Bazley's bounds for two electrons on a 3-sphere

Two electrons on the surface of a 3-sphere in ℝ⁴ have H = −½(∇₁² + ∇₂²) + V, with V = 10/r along the chord r, for unit radius. For a radius of 10 bohr the energy is E/100 hartree. E is the third level of symmetry ³Dᵉ, whose states are functions of r times x₁y₁ − x₂y₂.

Bounds are rounded outwards (lower ones down, upper ones up). Gaps and other percentages come from the printed numbers.

Write the state as f(r) times the free state with orbital momenta 0 and 2. On f, H = 4 + K + V, and means ⟨…⟩ have the weight r⁴(4 − r²)^(3/2) on [0, 2]. Here Krᵏ = ¼k(k + 8) rᵏ − k(k + 3) rᵏ⁻², so Kr² = −10 + 5r² and Kr⁴ = −28r² + 12r⁴. ⟨Krᵏ⟩ = 0 and ⟨r⟩ = μ = (4096/945)/π ≈ 1.379680 give ⟨r²⟩ = 2, ⟨r³⟩ = (24/11)μ, ⟨r⁴⟩ = 14/3, ⟨r⁵⟩ = (768/143)μ, ⟨r⁶⟩ = 12, ⟨r⁷⟩ = (2048/143)μ, ⟨r⁸⟩ = 33 and ⟨r⁹⟩ = (98304/2431)μ.

K has eigenfunctions f₀ = 1, f₁ = 1 − (1/2)r² and f₂ = 1 − (6/5)r² + (3/10)r⁴, at 0, 5 and 12, and ⟨f₁²⟩ = ⟨1 − r² + (1/4)r⁴⟩ = 1 − 2 + 7/6 = 1/6 and ⟨f₂²⟩ = ⟨1 − (12/5)r² + (51/25)r⁴ − (18/25)r⁶ + (9/100)r⁸⟩ = 1 − 24/5 + 238/25 − 216/25 + 297/100 = 1/20. If P projects on the first n, Schwarz's inequality gives Bazley's V ≥ P(PV⁻¹P)⁻¹P. K plus this smaller operator is an n × n matrix with all other levels untouched, so its levels are lower bounds. V⁻¹ = r/10 needs
⟨f₀|r|f₀⟩ = ⟨r⟩ = μ
⟨f₀|r|f₁⟩ = ⟨r − (1/2)r³⟩ = μ − (12/11)μ = −(1/11)μ
⟨f₁|r|f₁⟩ = ⟨r − r³ + (1/4)r⁵⟩ = μ − (24/11)μ + (192/143)μ = (23/143)μ
⟨f₀|r|f₂⟩ = ⟨r − (6/5)r³ + (3/10)r⁵⟩ = μ − (144/55)μ + (1152/715)μ = −(1/143)μ
⟨f₁|r|f₂⟩ = ⟨r − (17/10)r³ + (9/10)r⁵ − (3/20)r⁷⟩ = μ − (204/55)μ + (3456/715)μ − (1536/715)μ = −(17/715)μ
⟨f₂|r|f₂⟩ = ⟨r − (12/5)r³ + (51/25)r⁵ − (18/25)r⁷ + (9/100)r⁹⟩ = μ − (288/55)μ + (39168/3575)μ − (36864/3575)μ + (221184/60775)μ = (2887/60775)μ.
Normalized, V⁻¹ ≈ [[0.1380, −0.03072, −0.004315], [−0.03072, 0.1331, −0.03593], [−0.004315, −0.03593, 0.1311]], which is inverted before rounding.
For n = 3, inverting and adding K gives [[7.718, 1.997, 0.802], [1.997, 13.628, 2.431], [0.802, 2.431, 20.322]], with third eigenvalue 21.256. Merging all its eigenvalues, 7.106, 13.306 and 21.256, with the untouched 21, 32, … leaves E − 4 ≥ 21.000.

Rayleigh–Ritz in the same functions gives upper bounds. Here are the bounds on E − 4, with gaps relative to V's shift of this level, about 9.26.
n | lower | upper | gap
3 | 21.000 | 23.066 | 22%
4 | 21.224 | 21.289 | 0.70%
8 | 21.2532 | 21.2571 | 0.042%
16 | 21.25595 | 21.25622 | 0.0029%
32 | 21.256168 | 21.256186 | 0.00019%
The last step divides the gap by 0.0029/0.00019 ≈ 15 ≈ 2^3.9, and 89% of the rest is the lower bound's, measured from the middle of the final enclosure. Even functions miss the cusp f′(0)/f(0) = 5/2. Inner projections and Rayleigh–Ritz on 8 powers of r, odd ones included (40 ms), give 21.25618406350 ≤ E − 4 ≤ 21.25618406352. Altogether 25.25618406350 ≤ E ≤ 25.25618406352.